Ground-state energy in 8 dimensions of jellium with the Riesz repulsion 1/r⁶

Identical classical particles lie in 8 dimensions at mean density 1, with the pair energy v(r) = 1/r⁶. A uniform neutralizing background removes the k = 0 Fourier component. Bound e₀, the infimum of the energy per particle e over all periodic configurations, with any cell and any number of particles in it.

Bounds are rounded outwards (lower ones down, upper ones up). Gaps come from the printed bounds, and shares of the slack are rounded so that they add up.

The potential is a mixture of Gaussians, v = ∫ exp(−τr²) dμ with dμ = τ² dτ/Γ(3). Each is positive and has a positive transform, so it contributes at least the larger of 0 and [(π/τ)⁴ − 1]/2, before the background is subtracted. So split v at τ = π into the narrow part s = Γ(3, πr²)/(Γ(3) r⁶) and the wide part w, with ŵ(k) = ∫₀^π (π/τ)⁴ exp(−π²k²/τ) dμ. Poisson summation gives
e = b + ½ Σ n s(r) + ½ Σ m ŵ(k),
where n is the mean number of partners at distance r, m ≥ 0 is the Bragg intensity at |k| > 0 (1 for each reciprocal vector of a lattice), and transforms use exp(−2πik·x). Both sums are nonnegative, as in Onsager's argument, so e₀ ≥ b = [−ŝ(0) − w(0)]/2 ≈ (−15.50314 − 5.16771)/2, which rounds down to −10.3355. Here v obeys Newton's theorem, so charges can be smeared over balls of unit volume instead. Their radius is a = 0.83937, and Lieb and Narnhofer's bound is −(16/5)/a⁶ ≥ −9.151.

Crystals, with both sums taken over all shells and their tails bounded:
crystal | first two r (n) | ½ Σ n s | first two k (m) | ½ Σ m ŵ | e, at most
E₈ | 1.414 (240), 2 (2160) | 0.762 | 1.414 (240), 2 (2160) | 0.558 | −9.015
D₈ | 1.297 (112), 1.834 (1136) | 1.235 | 1.091 (16), 1.542 (368) | 1.014 | −8.086
D₈* | 1.091 (16), 1.542 (368) | 1.6177 | 1.297 (112), 1.834 (1136) | 0.8555 | −7.862
A₈ | 1.233 (72), 1.743 (756) | 1.542 | 1.082 (18), 1.431 (72) | 1.184 | −7.609
A₈* | 1.082 (18), 1.431 (72) | 1.921 | 1.233 (72), 1.743 (756) | 1.032 | −7.382
ℤ⁸ | 1 (16), 1.414 (112) | 3.531 | 1 (16), 1.414 (112) | 1.996 | −4.808
Carried to more digits, the first has e ≤ −9.0154267.

The sums can't both be small. For any radial Schwartz function g, Σ n g(r) − Σ m ĝ(k) = ĝ(0) − g(0), so g ≤ s and ĝ ≥ −ŵ give Cohn and Kumar's bound e₀ ≥ b + [ĝ(0) − g(0)]/2. One shell, the same in r and k, satisfies this identity for every cubic in x = πr² times e⁻ˣ if x² − 9x + 15 = 0 and n = m = eˣ/((1/2)x − 1). The larger root is x = 6.791, so r = 1.4703 and n = 371.5. A cubic can thus gain at most (371.5/2)(0.003431 + 0.002565), which rounds up to 1.12. With x = πr² and y = πk², the transform takes x, x², x³ times e⁻ˣ to 4 − y, 20 − 10y + y², 120 − 90y + 18y² − y³ times e⁻ʸ. So
g = (−0.545 + 0.121x + 0.288x² − 0.0336x³) e⁻ˣ has
ĝ = (1.667 + 0.023y − 0.3168y² + 0.0336y³) e⁻ʸ.
Interval arithmetic proves both inequalities for this pair, which gains 1.106: e₀ ≥ −9.23.

Optimized polynomials, verified in the same way. Gaps are relative to the correlation energy, 9.015, by which the upper bound undercuts the 0 of uncorrelated particles. The shells (uncertified) are the first with a weight over 0.001 in the relaxed optimum, the cheapest n, m ≥ 0 that obey Poisson's formula to that degree. No configuration need have them.
degree | r (n) | k (m) | lower bound | gap | seconds
3 | 1.47 (372) | 1.47 (372) | −9.222 | 2.3% | 0.06
7 | 1.425 (262), 2.075 (3546) | 1.425 (262), 2.075 (3546) | −9.0536 | 0.42% | 0.08
11 | 1.417 (245), 2.02 (2488) | 1.417 (245), 2.02 (2488) | −9.02437 | 0.099% | 0.1
19 | 1.414 (240), 2.002 (2187) | 1.414 (240), 2.002 (2187) | −9.016096 | 0.0074% | 0.2
31 | 1.414 (240), 2 (2161) | 1.414 (240), 2 (2161) | −9.0154528 | 0.00029% | 0.3
So −9.0154528 ≤ e₀ ≤ −9.0154267. Cohn, Kumar, Miller, Radchenko and Viazovska proved the E₈ lattice optimal for every Gaussian, so it is the true ground state here.

On the E₈ crystal, the slack n (s − g)/2 or m (ŵ + ĝ)/2 of the last g is shared as under 0.1% at r = 1.414, under 0.1% at r = 2, 0.2% at r = 2.449, under 0.1% at k = 1.414, 0.1% at k = 2, 0.2% at k = 2.449 and 99.5% farther out.

With the g of degree 31, Σ n (s − g) is at most twice the gap of 2.61×10⁻⁵ in any configuration at least as good as the best crystal here. For r ≤ 1.15, s − g ≥ 0.045, so a particle averages at most 0.0012 partners there, where an ideal gas has 12. For r ≤ 1.25, s − g ≥ 0.0086, so a particle averages at most 0.0061 partners there, where an ideal gas has 24. For 1.55 ≤ r ≤ 1.75, s − g ≥ 0.00022, so a particle averages at most 0.24 partners there, where an ideal gas has 222.